An infinite square sheet of As, with a cell of 4.7 bohr and model ions

The sheet has two perpendicular axes of 4.7 bohr, and each cell holds As at (0, 0, 0), given as two fractions of those axes and a height z in bohr. The atoms are clamped model ions, with Z = 5, r_c = 0.9 for As. They repel as point charges, and attract an electron by −Z[erf(2r/r_c + 2) + erf(2r/r_c − 2)]/2r. Electrons, N = 5 per cell, move in all of three-dimensional space with kinetic energy p²/2 and repulsion 1/r (atomic units). Bound the ground-state energy per cell, e, in the limit of large periodic supercells. Then do the same for a second geometry (triangular sheet), with N = 5. That sheet has two axes of 4.9 bohr at 120°, and each cell holds As at (0, 0, 0), given as two fractions of those axes and a height z in bohr.

Bounds are rounded outwards (lower ones down, upper ones up). Gaps, percentages and bounds on energy differences come from the printed numbers.

From below. Replace the repulsion by erf(r/s)/r with s = 1.6, which is smaller and has a positive Fourier transform. Its energy then lies above its tangent at any reference charge (Onsager). Neutralize each ion by Gaussian clouds ∝ exp(−r²/w²), with the charges 5 (w = 1.9). The electrons become independent, and a cloud of charge q adds q erf(r/√(w² + s²))/r to its ion's potential, which makes it short-ranged:

r | 0.5 | 1 | 2 | 3 | 4
As | 1.2 | −0.96 | −0.64 | −0.15 | −0.028

The constants per cell are −N/(s√π) = −1.763 for the electrons' self-energy, −4.510 for the clouds', and 0.377 from the leftover repulsions Σqq′ erfc(d/√(w² + w′² + s²))/d between sites at distance d. They come from these pairs, at unrounded d:

pair | d | number per cell | energy
As–As | 4.700 | 2 | 0.357
As–As | 6.647 | 2 | 0.020
others | – | – | 0.0001

Neumann walls can only lower the levels, so cut space at a centred slab of thickness 10. Outside it the potential exceeds −0.0050, so nothing there lies below the Fermi level, −0.0646. Each screened ion's potential is negative from the walls on, so adding its mirror images lowers the potential inside and makes it periodic. Those bands are certified with 569 cosine and plane waves, where a Schur complement for the others costs 0.0019, and on 144 k-points, where concavity in k costs 0.016. With both allowances they sum to at least −1.545, and the occupied ones, with all but the farthest waves' part of that complement, are:

band | parity | near k = 0 | sampled range | electrons | energy
1 | even in z | −0.625 | −0.625 to −0.314 | 2 | −0.998
2 | even in z | 0.031 | −0.317 to 0.043 | 1.5 | −0.335
3 | odd in z | −0.205 | −0.205 to 0.071 | 1.22 | −0.160
4 | even in z | 0.157 | −0.188 to 0.214 | 0.28 | −0.035
The energies total −1.528. Concavity, the farthest waves and rounding take off another 0.017.

From above. Take Bloch orbitals that vanish on the walls (524 waves, periodic parts frozen around each of 49 k-points). Confining the electric field to the slab can only raise its energy (Thomson), which bounds the electrostatics by an Ewald sum over mirror images, whose cores only repel. The freezing damps exchange at separation r by no more than a factor 1 − (r/18)², and what lies beyond is negative and dropped.

trial state | kinetic | ions and Hartree ≤ | exchange ≤ | e ≤ | time
unpolarized | 2.139 | −6.836 | −1.330 | −6.02 | 3 s

The lower bound depends on the clouds as follows, each with its own s. The sums list the three constants in the order above, and gaps are relative to the trial state's exchange energy.

clouds | s | constants + bands | e ≥ | gap to −6.02, over 1.330 | time
points (w = 0) | 2.4 | −1.175 − 5.877 + 0.060 − 1.272 | −8.27 | 169% | 0.4 s
5 (w = 1.9) | 1.6 | −1.763 − 4.510 + 0.377 − 1.545 | −7.45 | 108% | 0.3 s

At fixed clouds, s trades two losses, measured here in the best trial state: the dropped repulsion erfc(r/s)/r, mirror images included, and the energy of the density's fluctuations about its mean.

s | dropped repulsion | fluctuations | constants + bands | e ≥
0.72 | 0.109 | 2.68 | −3.918 − 5.070 + 0.185 − 0.394 | −9.20
1.1 | 0.264 | 1.43 | −2.564 − 4.858 + 0.244 − 0.698 | −7.88
1.6 | 0.580 | 0.764 | −1.763 − 4.510 + 0.377 − 1.545 | −7.45
2 | 0.923 | 0.513 | −1.410 − 4.211 + 0.540 − 2.480 | −7.57
2.4 | 1.34 | 0.367 | −1.175 − 3.915 + 0.762 − 3.557 | −7.89

The walls can also be moved in. The spreads are the electrons' uncertified rms z.

slab | potential outside ≥ | e ≥ (Neumann) | spread | e ≤ (Dirichlet) | spread
6 | −0.17 | −7.65 | some at the floor | −5.75 | 1.11
8 | −0.032 | −7.48 | 1.42 | −5.98 | 1.31
10 | −0.0050 | −7.45 | 1.41 | −6.02 | 1.39

So −7.45 ≤ e ≤ −6.02, a gap of 0.286 per electron. Per cell it is 108% of the trial exchange energy and 24% of the upper bound's size. Narrowing the slab to 6 costs 0.20 below and 0.27 above, and there the proved floor outside, which is not sharp, limits the Fermi level. At s = 1.6 the two losses make up 40.6% and 53.4% of the gap, and the band sum's allowances 1.3%, which leaves 4.7% for the rest.

The second sheet. With s = 1.6 and the clouds 5 (w = 1.9), the pair terms include 0.409 from 3 As–As at 4.900 and 0.001 from 3 As–As at 8.487. In a slab of 10, the floor outside is −0.0052 and the bands fill to −0.0632:

band | parity | near k = 0 | sampled range | electrons | energy
1 | even in z | −0.653 | −0.653 to −0.379 | 2 | −1.023
2 | even in z | 0.022 | −0.335 to 0.047 | 1.49 | −0.329
3 | odd in z | −0.223 | −0.223 to 0.019 | 1.15 | −0.163
4 | even in z | 0.290 | −0.221 to 0.290 | 0.36 | −0.056
The energies total −1.571. Concavity, the farthest waves and rounding take off another 0.011.

trial state | kinetic | ions and Hartree ≤ | exchange ≤ | e ≤ | time
unpolarized | 2.158 | −6.840 | −1.329 | −6.01 | 8 s

clouds | s | constants + bands | e ≥ | gap to −6.01, over 1.329 | time
points (w = 0) | 2.4 | −1.175 − 5.877 + 0.059 − 1.297 | −8.29 | 172% | 0.6 s
5 (w = 1.9) | 1.6 | −1.763 − 4.510 + 0.410 − 1.582 | −7.45 | 108% | 0.5 s

s | dropped repulsion | fluctuations | constants + bands | e ≥
0.72 | 0.112 | 2.68 | −3.918 − 5.070 + 0.195 − 0.396 | −9.19
1.1 | 0.272 | 1.43 | −2.564 − 4.858 + 0.261 − 0.711 | −7.88
1.6 | 0.604 | 0.769 | −1.763 − 4.510 + 0.410 − 1.582 | −7.45
2 | 0.968 | 0.519 | −1.410 − 4.211 + 0.594 − 2.561 | −7.59
2.4 | 1.41 | 0.373 | −1.175 − 3.915 + 0.842 − 3.694 | −7.95

slab | potential outside ≥ | e ≥ (Neumann) | spread | e ≤ (Dirichlet) | spread
6 | −0.17 | −7.66 | some at the floor | −5.72 | 1.12
8 | −0.033 | −7.48 | 1.39 | −5.96 | 1.31
10 | −0.0052 | −7.45 | 1.38 | −6.01 | 1.38

So −7.45 ≤ e ≤ −6.01, a gap of 0.288 per electron. Per atom, the second energy minus the first lies between −1.43 and 1.44, though the upper bounds alone differ by 0.01.